Bound states of a tree with nine attractive vertices and three leads

The wires are AB, EF, EG, GI, GJ, IK of length 1; AC, AD, DE, FH, KL, KM of length 2. Half-infinite leads start at B, G and I. A continuous ψ has the energy ∫ψ′² + Σαψ(vertex)², with α = −3/2 at A, D, E and F; α = −1 at G, J and M; α = −1/2 at B and H; α = 0 at C, I, K and L. Count the levels λ = −κ² below the continuum, and bound them.

Bounds on λ and κ are rounded outwards (lower ones down, upper ones up), and for the supersolution κ coth κℓ is rounded down and κ/sinh κℓ up. Percentages and factors come from the printed bounds, and are rounded up.

For given vertex values, named after the vertices, the least energy is approached with ψ linear on the wires and nearly constant on the leads:

A²/2 + B²/2 + C²/2 − D²/2 + E² + 2G² + 2I² + 2K² + L²/2 − M²/2 − 2AB − AC − AD − DE − 2EF − 2EG − FH − 2GI − 2GJ − 2IK − KL − KM
= (1/2)(B − 2A)² + (1/2)(C − A)² − 2(A + D/4)² − (3/8)(D + 4E/3)² + (1/2)(L − K)² − (1/2)(M + K)² + 2(K − I/2)² + (3/2)(I − 2G/3)² + (5/3)(E − 3F/5 − 3G/5)² − (3/5)(F + G + 5H/6)² + (5/12)(H + 6G/5)² + (11/15)(G − 15J/11)² − (15/11)J².

With five negative squares, there are exactly five negative levels.

Cutting every wire at its midpoint lowers all levels, and forcing ψ = 0 at a vertex's neighbours raises the lowest. Either way, each attractive vertex is left at the centre of a star, whose κ solves one equation.

vertex | cut star | pinned star
A | κ[tanh(κ/2) + 2 tanh(κ)] = 3/2, κ ≤ 0.845 | unbound: Σ1/ℓ = 2 ≥ 3/2
B | κ[1 + tanh(κ/2)] = 1/2, κ ≤ 0.416 | unbound: Σ1/ℓ = 1 ≥ 1/2
D | κ[2 tanh(κ)] = 3/2, κ ≤ 0.991 | κ[2 coth(2κ)] = 3/2, κ ≥ 0.643
E | κ[2 tanh(κ/2) + tanh(κ)] = 3/2, κ ≤ 0.935 | unbound: Σ1/ℓ = 5/2 ≥ 3/2
F | κ[tanh(κ/2) + tanh(κ)] = 3/2, κ ≤ 1.133 | unbound: Σ1/ℓ = 3/2 ≥ 3/2
G | κ[1 + 3 tanh(κ/2)] = 1, κ ≤ 0.553 | unbound: Σ1/ℓ = 3 ≥ 1
H | κ[tanh(κ)] = 1/2, κ ≤ 0.772 | unbound: Σ1/ℓ = 1/2 ≥ 1/2
J | κ[tanh(κ/2)] = 1, κ ≤ 1.544 | unbound: Σ1/ℓ = 1 ≥ 1
M | κ[tanh(κ)] = 1, κ ≤ 1.2 | κ[coth(2κ)] = 1, κ ≥ 0.957

So −2.39 ≤ λ₁ ≤ −0.915.

For given vertex values, the least energy plus κ²∫ψ² is a quadratic form. Its matrix Q has the diagonal α + κ×(leads) + Σκ coth κℓ and the off-diagonals −κ/sinh κℓ. At κ = 0.99, (κ coth κℓ, κ/sinh κℓ) is (1.307, 0.854) for ℓ = 1; (1.028, 0.279) for ℓ = 2. Rounded down and applied to (2, 1, 1, 5, 7, 9, 6, 5, 3, 17, 6, 2, 60), Q gives

A: 1.863×2 − 0.854×1 − 0.279×(1 + 5) = 1.198
B: 1.797×1 − 0.854×2 = 0.089
C: 1.028×1 − 0.279×2 = 0.47
D: 0.556×5 − 0.279×(2 + 7) = 0.269
E: 2.142×7 − 0.279×5 − 0.854×(9 + 6) = 0.789
F: 0.835×9 − 0.854×7 − 0.279×5 = 0.142
G: 3.911×6 − 0.854×(7 + 3 + 17) = 0.408
H: 0.528×5 − 0.279×9 = 0.129
I: 3.604×3 − 0.854×(6 + 6) = 0.564
J: 0.307×17 − 0.854×6 = 0.095
K: 3.363×6 − 0.854×3 − 0.279×(2 + 60) = 0.318
L: 1.028×2 − 0.279×6 = 0.382
M: 0.028×60 − 0.279×6 = 0.006

Such a positive vector with no negative row (a supersolution) makes Q positive semidefinite, so λ₁ ≥ −0.9801. In general Q has one negative pivot for each level below −κ². Take the pivots from A to M.

At κ = 0.988 they are 1.86, 1.40, 0.973, 0.497, 1.98, 0.465, 3.25, 0.344, 3.37, 0.055, 3.08, 1.00, 0.00074, and at 0.987 the negative one is M's −0.00025, so −0.9762 ≤ λ₁ ≤ −0.9741.
At κ = 0.96 they are 1.79, 1.34, 0.942, 0.440, 1.89, 0.400, 3.05, 0.269, 3.27, 0.0017, 0.220, 0.626, −0.600, and at 0.959 the negative ones are J's −0.00075 and M's −0.0073, so −0.9216 ≤ λ₂ ≤ −0.9196.
At κ = 0.821 they are 1.49, 0.996, 0.772, 0.140, 1.04, −0.175, 6.13, 0.659, 3.05, 0.0015, 0.359, 0.581, −0.578, and at 0.82 the negative ones are F's −0.19, J's −4.5×10⁻⁵ and M's −0.12, so −0.6741 ≤ λ₃ ≤ −0.6724.
At κ = 0.755 they are 1.35, 0.823, 0.673, −0.032, 5.50, 0.365, 3.09, −0.011, 3.01, 0.070, 2.56, 0.784, −0.219, and at 0.754 the negative ones are D's −0.035, H's −0.024, J's −0.0071 and M's −0.21, so −0.5701 ≤ λ₄ ≤ −0.5685.
At κ = 0.417 they are 0.779, −0.237, 1.66, 0.108, −0.621, 1.69, 2.74, −0.066, 2.49, 0.020, 1.89, 0.505, −0.517, and at 0.416 the negative ones are B's −0.24, E's −0.68, H's −0.076, J's −0.027 and M's −0.51, so −0.17389 ≤ λ₅ ≤ −0.17305.

Against those upper bounds, κ² of the deepest cut stars overstates the binding energies by at most a factor of 2.5, 57%, 91%, 73% and a factor of 5.1, and the supersolution, with κ set just above the numerical ground state's, overstates the first by at most 0.62%.

With R the inverse of the zero-energy form's matrix, changing one α by −1/Rᵥᵥ makes that form singular, and a level passes through zero.

vertex | α | Rᵥᵥ | the count becomes
A | −3/2 | −3/5 | 4 for α ≥ 1/6 ≈ 0.167
B | −1/2 | −2/5 | 4 for α ≥ 2
C | 0 | 7/5 | 6 for α < −5/7 ≈ −0.714
D | −3/2 | −8/5 | 4 for α ≥ −7/8 ≈ −0.875
E | −3/2 | 3/5 | 6 for α < −19/6 ≈ −3.17
F | −3/2 | 0 | 5 for every α
G | −1 | 0 | 5 for every α
H | −1/2 | 12/5 | 6 for α < −11/12 ≈ −0.917
I | 0 | 2/3 | 6 for α < −3/2
J | −1 | −11/15 | 4 for α ≥ 4/11 ≈ 0.364
K | 0 | 2/3 | 6 for α < −3/2
L | 0 | 8/3 | 6 for α < −3/8 ≈ −0.375
M | −1 | −4/3 | 4 for α ≥ −1/4